H₆⁵⁺ as an even chain of six, lowest δ state: a lower bound from the local energy, built term by term

An electron moves around these fixed nuclei, with positions (x, y, z) in bohr:
  1: charge 1 at (0, 0, −17.5)
  2: charge 1 at (0, 0, −10.5)
  3: charge 1 at (0, 0, −3.5)
  4: charge 1 at (0, 0, 3.5)
  5: charge 1 at (0, 0, 10.5)
  6: charge 1 at (0, 0, 17.5)
E is the lowest level that is odd in x and y. In atomic units, without the constant repulsion between the nuclei, H = −∇²/2 + V, where V is the sum over the nuclei of −(charge)/(distance from the nucleus). The lowest such state is χ = xy times a positive function, as it has no nodes beyond those that its symmetry forces. Since ∇²χ = 0, ∇²(χf) = χΔf, where Δf = ∇²f + 2∇χ·∇f/χ.
A variational calculation with many Gaussians gives E ≈ −0.4554 (computed). The task is to prove a lower bound without a basis set.

Terms that are alike share a coefficient, and are written as sums:
  Σ is over all the nuclei
  Σ_A is over nuclei 1 and 6
  Σ_B is over nuclei 2 and 5
  Σ_C is over nuclei 3 and 4
  Σ_K is over the pairs (1, 2) and (6, 5), 7.0 apart
  Σ_L is over the pairs (2, 3) and (5, 4), 7.0 apart
  Σ_M is over the pair (3, 4), 7.0 apart
Inside a sum, a is the electron's distance from the first nucleus and b from the second. So |∇a| = 1 and Δa = 6/a, and c = ∇a·∇b is the cosine of the angle between the directions to the two nuclei. Also r² = x² + y² + z².

The local energy of φ = χ exp(−S) is
  W = Hφ/φ = V + ΔS/2 − |∇S|²/2.
For any state ψ of this symmetry, integration by parts gives ⟨ψ|H − W|ψ⟩ = ∫|∇ψ − ψ∇φ/φ|²/2 ≥ 0, so E ≥ inf W (Barta's inequality). Here S must be finite inside the region. It may have cusps, but no kink across a surface, which would add a delta function to W. W is concave in the coefficients of S, so optimizing them is a convex problem with one constraint for each configuration, and only a few constraints are active. Adding a multiple of f to S changes W at the rate Δf/2 − ∇S·∇f. It can raise the best bound by at most its coefficient times the sum of these rates, weighted by the active constraints' Lagrange multipliers. Limits are for ε → 0⁺. Where W diverges, the constraint is that its leading coefficient is not negative, and the rates are those of that coefficient. The rates use the printed coefficients. Multipliers and optimized values are only computed. The multipliers add up to 1, apart from those where W diverges, and negligible ones are left out. “Proved” means that W ≥ the bound was verified for all configurations by interval arithmetic on boxes, with 1/r as a coordinate far away, and with each pole bounded through its coefficient. Proved bounds are rounded down, and the gaps and their percentages come from the bounds and E as printed.

Start with S = α Σ_A(a) + β Σ_B(a) + γ Σ_C(a), a product of orbitals on all the nuclei. W's poles at the nuclei must not be negative, so α ≥ 1/3, β ≥ 1/3 and γ ≥ 1/3. But far away all the ∇a are parallel, so |∇S|² tends to at least 4, and the best bound is only −2. S needs each cusp only near its own nucleus.

Each new term comes from a scan of simple ones, with additive constants sized from the variational calculation. Every candidate in turn is added, with all the coefficients roughly optimized, and one is picked by how close its bound comes to the computed E, with a penalty for a long formula. The other candidates shown are sampled afterwards, favouring those that gain, but leaving out any that beat it or nearly tie. Pairs of the candidates shown are tried too, though some may be skipped. A pair is kept only if it looks clearly better than those tried that include the term picked and have no tiny coefficient. The search also tries dropping a term that it added earlier, or changing any additive constant in it. These tries are reported only when they are adopted.

Round 1. About 200 candidates are tried for a term δf, including these:
  f = z²/√(10 + r²), Δf = −11z²/((10 + r²)√(10 + r²)) + 3r²z²/((10 + r²)²√(10 + r²)) + 2/√(10 + r²).
  f = z²/(10 + r²)², Δf = 2/(10 + r²)² − 44z²/(10 + r²)³ + 24r²z²/(10 + r²)⁴.
  f = Σ_L((a − b)⁴), Δf = Σ_L(24(a − b)³/a − 24(a − b)³/b + 24(1 − c)(a − b)²).
  f = ln(Σ_A(exp(−0.25a)) + 0.5 Σ_B(exp(−0.25a)) + Σ_C(exp(−0.25a))).
  f = Σ_L(1/(30 + ab)), Δf = Σ_L(−6a/(b(30 + ab)²) − 6b/(a(30 + ab)²) − 2c/(30 + ab)² + 2a²/(30 + ab)³ + 2b²/(30 + ab)³ + 4abc/(30 + ab)³).
  f = Σ_K(ln(a + b)), Δf = Σ_K(6/(a(a + b)) + 6/(b(a + b)) − 2(1 + c)/(a + b)²).
  f = Σ_K((a − b)⁴), Δf = Σ_K(24(a − b)³/a − 24(a − b)³/b + 24(1 − c)(a − b)²).
With all the coefficients optimized again:
  f | best δ | bound
  z²/√(10 + r²) | no gain (meaning under about 1% of what is left to gain)
  z²/(10 + r²)² | no gain
  Σ_L((a − b)⁴) | −0.00054 | −0.6831
  ln(Σ_A(exp(−0.25a)) + 0.5 Σ_B(exp(−0.25a)) + Σ_C(exp(−0.25a))) | −1.7 | −0.4577
  Σ_L(1/(30 + ab)) | −110 | −0.4794
  Σ_K(ln(a + b)) | 8.0 | −0.4885
  Σ_K((a − b)⁴) | −0.00015 | −1.1447
Keep ln(Σ_A(exp(−0.25a)) + 0.5 Σ_B(exp(−0.25a)) + Σ_C(exp(−0.25a))), so that S = α Σ_A(a) + β Σ_B(a) + γ Σ_C(a) + δ ln(Σ_A(exp(−0.25a)) + 0.5 Σ_B(exp(−0.25a)) + Σ_C(exp(−0.25a))).
With δ = −1.65, γ = 0.03, β = 0.139 and α = 0.036, E ≥ −0.4578 is proved, which leaves a gap of 0.0024 to the computed E.
At the optimum, the active constraints are:
  (1) (5.4, 0, 4.9), 5.6 from nucleus 4: multiplier 0.81
  (2) (2.6, 0, 0), 4.4 from nuclei 3 and 4: multiplier 0.15
  (3) (0, 0, 23), 5.5 from nucleus 6: multiplier 0.04

Round 2. About 180 candidates are tried for a term ηf, including these:
  f = z²/√(100 + r²), Δf = −11z²/((100 + r²)√(100 + r²)) + 3r²z²/((100 + r²)²√(100 + r²)) + 2/√(100 + r²).
  f = ln(Σ(exp(−0.25a))), for which, with m for the sum, ∇m = Σ((−0.25 exp(−0.25a))∇a), Δm = Σ((0.0625 − 1.5/a) exp(−0.25a)) and Δf = Δm/m − |∇m|²/m².
  f = Σ_K(ln(10 + (a − b)²)), Δf = Σ_K(12(a − b)/(a(10 + (a − b)²)) − 12(a − b)/(b(10 + (a − b)²)) + 4(1 − c)/(10 + (a − b)²) + 8(a − b)²(c − 1)/(10 + (a − b)²)²).
  f = Σ_B(1/(30 + a²)), Δf = Σ_B(8a²/(30 + a²)³ − 14/(30 + a²)²).
  f = Σ_M(1/(a² + b²)), Δf = Σ_M(−28/(a² + b²)² + 8a²/(a² + b²)³ + 8b²/(a² + b²)³ + 16abc/(a² + b²)³).
  f = Σ_A(1/(30 + a²)), Δf = Σ_A(8a²/(30 + a²)³ − 14/(30 + a²)²).
One more from the sample is left out, because its weighted sum of rates is unreliable.
With all the coefficients optimized again:
  f | rates at (1), (2), (3) | weighted sum | best η | bound
  z²/√(100 + r²) | −0.035, 0.097, −0.98 | −0.053 | −0.018 | −0.45711
  ln(Σ(exp(−0.25a))) | 0.0099, −0.084, 0.083 | −0.0013 | no gain
  Σ_K(ln(10 + (a − b)²)) | 0.0017, −0.037, −0.076 | −0.0072 | −0.24 | −0.45688
  Σ_B(1/(30 + a²)) | 0.000079, −0.00019, 0.00053 | 0.000057 | 8.7 | −0.45726
  Σ_M(1/(a² + b²)) | 0.00038, −0.0053, 0.000059 | −0.00048 | −0.46 | −0.45761
  Σ_A(1/(30 + a²)) | 0.0000074, −0.000027, 0.0011 | 0.000046 | 8.0 | −0.45743
Keep Σ_K(ln(10 + (a − b)²)), so that S = α Σ_A(a) + β Σ_B(a) + γ Σ_C(a) + δ ln(Σ_A(exp(−0.25a)) + 0.5 Σ_B(exp(−0.25a)) + Σ_C(exp(−0.25a))) + η Σ_K(ln(10 + (a − b)²)).
With η = −0.24, δ = −1.58, γ = 0.037, β = 0.056 and α = 0.137, E ≥ −0.45691 is proved, which leaves a gap of 0.0015.

Round 3. About 170 candidates are tried for a term ζf, including these:
  f = Σ_M(ln(30 + ab)), Δf = Σ_M(6a/(b(30 + ab)) + 6b/(a(30 + ab)) + 2c/(30 + ab) − a²/(30 + ab)² − b²/(30 + ab)² − 2abc/(30 + ab)²).
  f = ln(2 Σ_A(exp(−0.15a)) + Σ_B(exp(−0.15a)) + Σ_C(exp(−0.15a))).
  f = ln(1.5 Σ_A(exp(−0.15a)) + Σ_B(exp(−0.15a)) + Σ_C(exp(−0.15a))).
  f = Σ_B(1/(30 + a²)).
With all the coefficients optimized again:
  f | best ζ | bound
  Σ_M(ln(30 + ab)) | −0.039 | −0.45670
  ln(2 Σ_A(exp(−0.15a)) + Σ_B(exp(−0.15a)) + Σ_C(exp(−0.15a))) | −0.11 | −0.45675
  ln(1.5 Σ_A(exp(−0.15a)) + Σ_B(exp(−0.15a)) + Σ_C(exp(−0.15a))) | −0.12 | −0.45675
  Σ_B(1/(30 + a²)) | 6.0 | −0.45661
Keep Σ_B(1/(30 + a²)), so that S = α Σ_A(a) + β Σ_B(a) + γ Σ_C(a) + δ ln(Σ_A(exp(−0.25a)) + 0.5 Σ_B(exp(−0.25a)) + Σ_C(exp(−0.25a))) + η Σ_K(ln(10 + (a − b)²)) + ζ Σ_B(1/(30 + a²)).
With ζ = 6, η = −0.22, δ = −1.66, γ = 0.029, β = 0.071 and α = 0.1234, E ≥ −0.45668 is proved, which leaves a gap of 0.0013.
At the optimum, the active constraints are:
  (1) (5.6, 0, 5), 5.8 from nucleus 4: multiplier 0.703
  (2) (2, 0, 0), 4.0 from nuclei 3 and 4: multiplier 0.15
  (3) (8, 0, 5), 8.1 from nucleus 4: multiplier 0.11
  (4) (2, 0, 11), 2.1 from nucleus 5: multiplier 0.02
  (5) (0, 0, 28), 11 from nucleus 6: multiplier 0.01
  (6) (0, 0, 13.5), 3.0 from nucleus 5: multiplier 0.007

Round 4. About 170 candidates are tried for a term κf, including these:
  f = Σ_A(ln(5 + a)), Δf = Σ_A(6/(a(5 + a)) − 1/(5 + a)²).
  f = ln(10 + r²), Δf = 14/(10 + r²) − 4r²/(10 + r²)².
  f = Σ_L(ln(10 + (a − b)²)), Δf = Σ_L(12(a − b)/(a(10 + (a − b)²)) − 12(a − b)/(b(10 + (a − b)²)) + 4(1 − c)/(10 + (a − b)²) + 8(a − b)²(c − 1)/(10 + (a − b)²)²).
  f = Σ_M(ln(a² + b²)), Δf = Σ_M(28/(a² + b²) − 4a²/(a² + b²)² − 4b²/(a² + b²)² − 8abc/(a² + b²)²).
Two more from the sample are left out, because their weighted sums of rates are unreliable.
With all the coefficients optimized again:
  f | rates at (1), (2), (3), (4), (5), (6) | weighted sum | best κ | bound
  Σ_A(ln(5 + a)) | −0.00035, 0.010, −0.0098, 0.039, −0.055, 0.099 | 0.0011 | 1.6 | −0.45632
  ln(10 + r²) | −0.031, 0.38, −0.058, −0.016, −0.054, −0.0065 | 0.028 | 0.040 | −0.45620
  Σ_L(ln(10 + (a − b)²)) | 0.060, −0.19, 0.069, −0.29, −0.016, −0.18 | 0.014 | 0.0058 | −0.45658
  Σ_M(ln(a² + b²)) | −0.029, 0.33, −0.057, −0.016, −0.054, −0.0064 | 0.022 | 0.050 | −0.45618
Keep Σ_M(ln(a² + b²)), so that S = α Σ_A(a) + β Σ_B(a) + γ Σ_C(a) + δ ln(Σ_A(exp(−0.25a)) + 0.5 Σ_B(exp(−0.25a)) + Σ_C(exp(−0.25a))) + η Σ_K(ln(10 + (a − b)²)) + ζ Σ_B(1/(30 + a²)) + κ Σ_M(ln(a² + b²)).
With κ = 0.05, ζ = 14, η = −0.16, δ = −1.75, γ = −0.0002, β = 0.143 and α = 0.0603, E ≥ −0.45621 is proved, which leaves a gap of 0.00081.
At the optimum, the active constraints are:
  (1) (4, 0, 4), 4.0 from nucleus 4: multiplier 0.428
  (2) (8, 0, 4), 8.0 from nucleus 4: multiplier 0.39
  (3) (3.9, 0, 0), 5.2 from nuclei 3 and 4: multiplier 0.15
  (4) (3, 0, 11), 3.0 from nucleus 5: multiplier 0.03
  (5) (0.3, 0, 13.3), 2.8 from nucleus 5: multiplier 0.002

Round 5. About 160 candidates are tried for a term νf, including these:
  f = Σ_C(ln(30 + a²)), Δf = Σ_C(14/(30 + a²) − 4a²/(30 + a²)²).
  f = Σ_M(1/(100 + ab)), Δf = Σ_M(−6a/(b(100 + ab)²) − 6b/(a(100 + ab)²) − 2c/(100 + ab)² + 2a²/(100 + ab)³ + 2b²/(100 + ab)³ + 4abc/(100 + ab)³).
  f = Σ_B(1/(10 + a²)), Δf = Σ_B(8a²/(10 + a²)³ − 14/(10 + a²)²).
  f = Σ_K(ln(30 + (a − b)²)), Δf = Σ_K(12(a − b)/(a(30 + (a − b)²)) − 12(a − b)/(b(30 + (a − b)²)) + 4(1 − c)/(30 + (a − b)²) + 8(a − b)²(c − 1)/(30 + (a − b)²)²).
  f = Σ_L((a − b)³), Δf = Σ_L(−18a²/b + 66a + 18b²/a − 66b − 12ac + 12bc).
The rates are left out, because not all their weighted sums are reliable.
With all the coefficients optimized again:
  f | best ν | bound
  Σ_C(ln(30 + a²)) | 0.010 | −0.45617
  Σ_M(1/(100 + ab)) | no gain
  Σ_B(1/(10 + a²)) | −0.53 | −0.45617
  Σ_K(ln(30 + (a − b)²)) | 0.25 | −0.45607
  Σ_L((a − b)³) | 0.000013 | −0.45615
Keep Σ_K(ln(30 + (a − b)²)), so that S = α Σ_A(a) + β Σ_B(a) + γ Σ_C(a) + δ ln(Σ_A(exp(−0.25a)) + 0.5 Σ_B(exp(−0.25a)) + Σ_C(exp(−0.25a))) + η Σ_K(ln(10 + (a − b)²)) + ζ Σ_B(1/(30 + a²)) + κ Σ_M(ln(a² + b²)) + ν Σ_K(ln(30 + (a − b)²)).
With ν = 0.25, κ = 0.053, ζ = 16, η = −0.2, δ = −1.77, γ = −0.0036, β = 0.194 and α = 0.005, E ≥ −0.45609 is proved, which leaves a gap of 0.00069.

In all, S = 0.005 Σ_A(a) + 0.194 Σ_B(a) − 0.0036 Σ_C(a) − 1.77 ln(Σ_A(exp(−0.25a)) + 0.5 Σ_B(exp(−0.25a)) + Σ_C(exp(−0.25a))) − 0.2 Σ_K(ln(10 + (a − b)²)) + 16 Σ_B(1/(30 + a²)) + 0.053 Σ_M(ln(a² + b²)) + 0.25 Σ_K(ln(30 + (a − b)²))
gives E ≥ −0.45609. The gap is 0.15% of the binding energy, −E.